Two-sided bounds on the three lowest D° levels of charges −1, −1/2, +3 with masses 1, 4, ∞

Particles 1, 2 and 3 have charges −1, −1/2, +3 and masses 1, 4, ∞, and move in continuous space. With ħ = 1,
H = p₁²/2 + p₂²/8 − 3/r₁ − 1.5/r₂ + 0.5/r₁₂,
where r₁ and r₂ are measured from particle 3.
The D° sector has L = 2 and odd parity. It has no s orbitals, so its continuum starts at E∞ = −1.125, the 2p energy of the pair (1, 3). The pair (2, 3) has the same energy. Enclose its lowest levels E₁ ≤ E₂ ≤ E₃, relative to the binding energies Bₖ = E∞ − Eₖ.

Bounds and the final ranges are rounded outwards (lower ends down, upper ends up). Gaps, shortfalls and percentages in the text come from the printed numbers, unless stated otherwise.

Dropping the repulsion. Removing the positive term 0.5/r₁₂ lowers every level and leaves the hydrogenic energies −4.5/n₁² − 4.5/n₂², of which those with both particles above 2p lie in the continuum. So E₁ ≥ −1.6250 (2p3d), E₂ ≥ −1.6250 (3d2p), E₃ ≥ −1.4063 (2p4d) and E₄ ≥ −1.4063 (4d2p). Particle 1's orbital is named first, and the two are coupled to L = 2. The radial functions begin 2p ∝ r₁ exp(−1.5r₁), 3d ∝ r₁² exp(−r₁), 4d ∝ r₁²(1 − 0.25r₁) exp(−0.75r₁), 3d ∝ r₂² exp(−2r₂), 2p ∝ r₂ exp(−3r₂) and 4d ∝ r₂²(1 − 0.5r₂) exp(−1.5r₂).

Bazley's projection. Part of the repulsion can be put back: summed over the lowest j of these states, Cauchy–Schwarz gives 1/r₁₂ ≥ Σ |m⟩(D⁻¹)ₘₙ⟨n| with Dₘₙ = ⟨m|r₁₂|n⟩. For 2p3d, 3d2p, 2p4d and 4d2p,
D ≈ [2.45, −0.0899, −0.435, −0.0417; −0.0899, 3.61, −0.0358, −1.10; −0.435, −0.0358, 3.93, −0.0170; −0.0417, −1.10, −0.0170, 7.06],
0.5D⁻¹ ≈ [0.208, 0.00610, 0.0231, 0.00224; 0.00610, 0.146, 0.00210, 0.0227; 0.0231, 0.00210, 0.130, 7.76e-4; 0.00224, 0.0227, 7.76e-4, 0.0744],
whose diagonal keeps 87%, 91%, 86% and 81% of their mean repulsions 0.238, 0.161, 0.151 and 0.0915. Adding such a matrix, unrounded, to the j energies and diagonalizing gives the bounds below, for some of the j tried. States left out keep their energies, and are named in brackets where they set a bound.
j | up to | E₁ ≥ | E₂ ≥ | E₃ ≥ | E₄ ≥
1 | 2p3d | −1.6250 (3d2p) | −1.4211 | −1.4063 (2p4d) | −1.4063 (4d2p)
2 | 3d2p | −1.4868 | −1.4205 | −1.4063 (2p4d) | −1.4063 (4d2p)
3 | 2p4d | −1.4868 | −1.4201 | −1.4063 (4d2p) | −1.3050 (2p5d)
4 | 4d2p | −1.4833 | −1.4201 | −1.3284 | −1.3050 (2p5d)
5 | 2p5d | −1.4833 | −1.4199 | −1.3284 | −1.3050 (5d2p)
6 | 5d2p | −1.4823 | −1.4199 | −1.3266 | −1.2757
18 | 11d2p | −1.4813 | −1.4196 | −1.3251 | −1.2755

Temple and Lehmann. Take the bound on E₄ as ρ = −1.2755. No level lies between E₃ and ρ, so (H − E₃)(H + 1.2755) ≥ 0. Any ψ with ⟨H⟩ < −1.2755 and variance σ² then gives E₃ ≥ ⟨H⟩ − σ²/(−1.2755 − ⟨H⟩). Temple's bound uses the third Rayleigh–Ritz function, and Lehmann's the function that maximizes the right-hand side, among
ψ = [Aw₂P(Ω) + Aw₁P(Ω − 2)] exp(−1.5r₁ − r₂) + [Aw₁P(Ω − 1) + Aw₂P(Ω − 2)] exp(−0.65r₁ − 3r₂) + [Aw₂P(Ω − 2) + Aw₁P(Ω − 3)] exp(−1.7r₁ − 1.7r₂),
where wⱼ = xⱼ + iyⱼ, A = w₁z₂ − z₁w₂, and each P(n) is any polynomial of degree n in r₁, r₂, r₁₂ (absent for n < 0). For φ = Aw₂ exp(−1.5r₁ − r₂), with θᵢ the angle at particle i,
Hφ/φ ≈ −1.25 − 0.75/r₂ + 0.5/r₁₂,
[H, r₁₂]φ/φ ≈ −2.75/r₁₂ + 1.5 cos θ₁ + 0.25 cos θ₂ + 0.25w₁/(w₂r₁₂),
so a factor 1 + 0.2r₁₂ cancels φ's pole at r₁₂ = 0. The table gives the Ritz upper bound, that function's variance, the two lower bounds, and the gap from Lehmann to Ritz.
Ω | terms | Ritz | σ² | Temple | Lehmann | gap/B₃ | seconds
1 | 5 | −1.26 | 0.00199 | – | – | – | 0.02
2 | 17 | −1.32129 | 3.24e-4 | −1.3284 | −1.3280 | 0.034 | 0.05
3 | 43 | −1.32171 | 8.47e-5 | −1.3236 | −1.3234 | 0.0086 | 0.1
4 | 89 | −1.3217441 | 1.461e-5 | −1.32207 | −1.32201 | 0.0014 | 0.4
5 | 161 | −1.3217477 | 1.85e-6 | −1.321788 | −1.321780 | 1.6e-4 | 0.8
6 | 265 | −1.32174807 | 2.26e-7 | −1.3217530 | −1.3217519 | 1.9e-5 | 3
Up to Ω = 1 the Ritz value exceeds −1.2755, so no lower bound is given. Interval arithmetic certifies −1.3217519 ≤ E₃ ≤ −1.32174807, and the upper bound gives the scale B₃ ≈ 0.1967.

A certificate of 10 terms:
ψ = (1) Aw₂ exp(−1.5r₁ − r₂) + (−0.201 + 0.0342r₁₂) Aw₁ exp(−1.5r₁ − r₂) + (15.5 − 3.42r₁ + 0.628r₁₂ − 0.102r₁r₁₂) Aw₁ exp(−0.65r₁ − 3r₂) + (−3.3 − 0.795r₁) Aw₂ exp(−1.7r₁ − 1.7r₂) + (0.964) Aw₁ exp(−1.7r₁ − 1.7r₂)
has ⟨H⟩ ≈ −1.32156 and σ² ≈ 9.75e-5. Subtracting 9.75e-5/0.04606 gives E₃ ≥ −1.3237, which is 0.0099 B₃ short of the upper bound. Refitting without each term in turn, with unrounded coefficients, multiplies the shortfall by 1.3, 1.2, 1.1, 38, 35, 3.0, 2.9, 1.2, 1.2, 1.4.

What mattered for E₃. With the space at Ω = 4 restricted in one way at a time, the unrounded bounds lie this far from the unrounded Ritz value at Ω = 6, in units of B₃:
restriction | terms | Ritz above | Lehmann below
full space | 89 | 2.0e-5 | 0.0013
without exp(−0.65r₁ − 3r₂) | 59 | 0.27 | – (Ritz above ρ)
without exp(−1.7r₁ − 1.7r₂) | 75 | 5.1e-5 | 0.0024
no r₁₂ in P | 46 | 6.3e-4 | 0.021
even powers of r₁₂ in P | 59 | 4.2e-4 | 0.017
P linear in r₁₂ | 72 | 2.2e-5 | 0.0015
P quadratic in r₁₂ | 84 | 2.0e-5 | 0.0013
only the factor Aw₂ | 55 | 0.55 | – (Ritz above ρ)
exact cusps for each factor and exponential | 51 | 0.0011 | 0.031

Level 2. The lower bound on E₃, rounded down, now serves as ρ = −1.3218, with
ψ = [Aw₂P(Ω) + Aw₁P(Ω − 2)] exp(−1.5r₁ − 1.7r₂) + [Aw₁P(Ω − 1) + Aw₂P(Ω − 2)] exp(−1.1r₁ − 3r₂) + [Aw₂P(Ω − 2) + Aw₁P(Ω − 3)] exp(−3.3r₁ − 3.3r₂). Its first term has Hφ/φ ≈ −1.48625 − 0.225/r₂ + 0.5/r₁₂.
Ω | terms | Ritz | σ² | Temple | Lehmann | gap/B₂ | seconds
1 | 5 | −1.4006 | 0.00234 | −1.431 | −1.421 | 0.073 | 0.02
2 | 17 | −1.4028 | 1.79e-4 | −1.4051 | −1.4042 | 0.0050 | 0.05
3 | 43 | −1.40304 | 4.79e-5 | −1.40363 | −1.40321 | 6.1e-4 | 0.2
4 | 89 | −1.4030685 | 7.87e-6 | −1.403166 | −1.403090 | 7.7e-5 | 0.4
5 | 161 | −1.4030712 | 8.93e-7 | −1.403083 | −1.4030737 | 9.0e-6 | 1
6 | 265 | −1.40307143 | 6.44e-8 | −1.40307223 | −1.40307168 | 9.0e-7 | 3
So −1.40307168 ≤ E₂ ≤ −1.40307143, and the upper bound gives the scale B₂ ≈ 0.2781.

A certificate of 9 terms:
ψ = (1 + 0.14r₁₂ + 0.015r₂² − 0.029r₁r₂ − 0.016r₂r₁₂ + 0.026r₁r₁₂ − 0.01r₁₂²) Aw₂ exp(−1.5r₁ − 1.7r₂) + (0.011r₁²) Aw₁ exp(−1.1r₁ − 3r₂) + (0.19) Aw₂ exp(−1.1r₁ − 3r₂)
has ⟨H⟩ ≈ −1.40281 and σ² ≈ 2.06e-4. Subtracting 2.06e-4/0.08101 gives E₂ ≥ −1.4054, which is 0.0084 B₂ short of the upper bound. Refitted without each term in turn, the shortfall grows by factors of 44, 6.1, 1.2, 2.7, 1.2, 2.6, 1.4, 1.8, 2.8.

Uncertified moments of three trial functions for E₂, where a cusp is the mean logarithmic slope of ψ/A at contact:
function | Ritz, Ω = 2 | Lehmann, Ω = 2 | Ritz, Ω = 6
⟨r₁⟩ | 1.776 | 1.766 | 1.792
⟨r₂⟩ | 2.070 | 2.087 | 2.068
⟨r₁₂⟩ | 2.830 | 2.834 | 2.847
⟨1/r₁₂⟩ | 0.4102 | 0.4094 | 0.4090
cusp in r₁ (Kato's value: −1.5) | −1.495 | −1.499 | −1.499

Level 1. The lower bound on E₂, rounded down, now serves as ρ = −1.4031, with
ψ = [Aw₂P(Ω) + Aw₁P(Ω − 2)] exp(−1.5r₁ − 1.7r₂) + [Aw₁P(Ω − 1) + Aw₂P(Ω − 2)] exp(−1.1r₁ − 3r₂) + [Aw₂P(Ω − 2) + Aw₁P(Ω − 3)] exp(−2.5r₁ − 2.5r₂). Its first term has Hφ/φ ≈ −1.48625 − 0.225/r₂ + 0.5/r₁₂.
Ω | terms | Ritz | σ² | Temple | Lehmann | gap/B₁ | seconds
0 | 1 | −1.39 | 0.00765 | – | – | – | 0.01
1 | 5 | −1.4457 | 0.0142 | −1.78 | −1.69 | 0.70 | 0.02
2 | 17 | −1.4738 | 0.00182 | −1.500 | −1.4822 | 0.024 | 0.07
3 | 43 | −1.47628 | 1.78e-4 | −1.4788 | −1.47669 | 0.0012 | 0.2
4 | 89 | −1.4763964 | 7.18e-6 | −1.476495 | −1.476418 | 6.1e-5 | 0.5
5 | 161 | −1.4763992 | 3.23e-7 | −1.4764037 | −1.4764013 | 6.0e-6 | 1
6 | 265 | −1.476399319 | 2.94e-8 | −1.47639973 | −1.47639960 | 8.0e-7 | 4
Up to Ω = 0 the Ritz value exceeds −1.4031, so no lower bound is given. So −1.47639960 ≤ E₁ ≤ −1.476399319, and the upper bound gives the scale B₁ ≈ 0.3514.

A certificate of 8 terms:
ψ = (1 − 0.38r₂) Aw₂ exp(−1.5r₁ − 1.7r₂) + (−8.3 − 0.57r₁₂ + 0.26r₁r₂ − 0.54r₁² − 0.26r₂r₁₂) Aw₁ exp(−1.1r₁ − 3r₂) + (0.9) Aw₁ exp(−2.5r₁ − 2.5r₂)
has ⟨H⟩ ≈ −1.475912 and σ² ≈ 1.066e-4. Subtracting 1.066e-4/0.072812 gives E₁ ≥ −1.47738, which is 0.0028 B₁ short of the upper bound. Refitted without each term in turn, the shortfall grows by factors of 1.4, 1.4, 92, 2.6, 1.4, 34, 1.4, 1.9.

Where the slack in E₁ is. By quadrature, each range of the larger distance holds these shares of the Ritz function's probability and variance:
max(r₁, r₂) | probability at Ω = 4 | σ² at Ω = 2 | σ² at Ω = 4
below 0.7 | < 0.1% | 7.1% | 4.2%
0.7 to 2 | 6.1% | 53.8% | 60.4%
2 to 4 | 45.9% | 20.0% | 20.6%
4 to 10 | 47.8% | 18.8% | 9.9%
above 10 | 0.2% | 0.3% | 4.9%

Bazley's slack. At j = 18, with an eigenvector of about 0.980 3d2p − 0.17 4d2p − 0.092 2p3d − 0.042 5d2p + …, the bound E₁ ≥ −1.4813 falls short of the best upper bound by 0.014 B₁. By the unrounded bounds, adding the single state 3p3d recovers 3.2% of the shortfall, 3d3p 1.8%, 3p4d 0.26%, 3d4p 0.12%, 3d4f 0.068% and 4p3d 0.11%. These gains needn't add, and these states together recover 5.7%.

What follows. Far out, particle 2 feels −1/r and has reduced mass 4, so B = 2/ν² defines an effective quantum number ν. Particle 1 doesn't stay in its 2p orbital, of mean radius 1.67, in E₁ (⟨r₁⟩ ≈ 4.12) and E₃ (⟨r₁⟩ ≈ 8.30), so ν isn't given there. The last 3 columns show how far each lower bound falls short of the best upper one, divided by that level's scale.
k | Bₖ | ν | no repulsion | Bazley | Lehmann
1 | 0.351399319 to 0.351399600 | – | 0.42 | 0.014 | 8.0e-7
2 | 0.27807143 to 0.27807168 | 2.681 to 2.682 | 0.80 | 0.059 | 9.0e-7
3 | 0.19674807 to 0.19675190 | – | 0.43 | 0.017 | 1.9e-5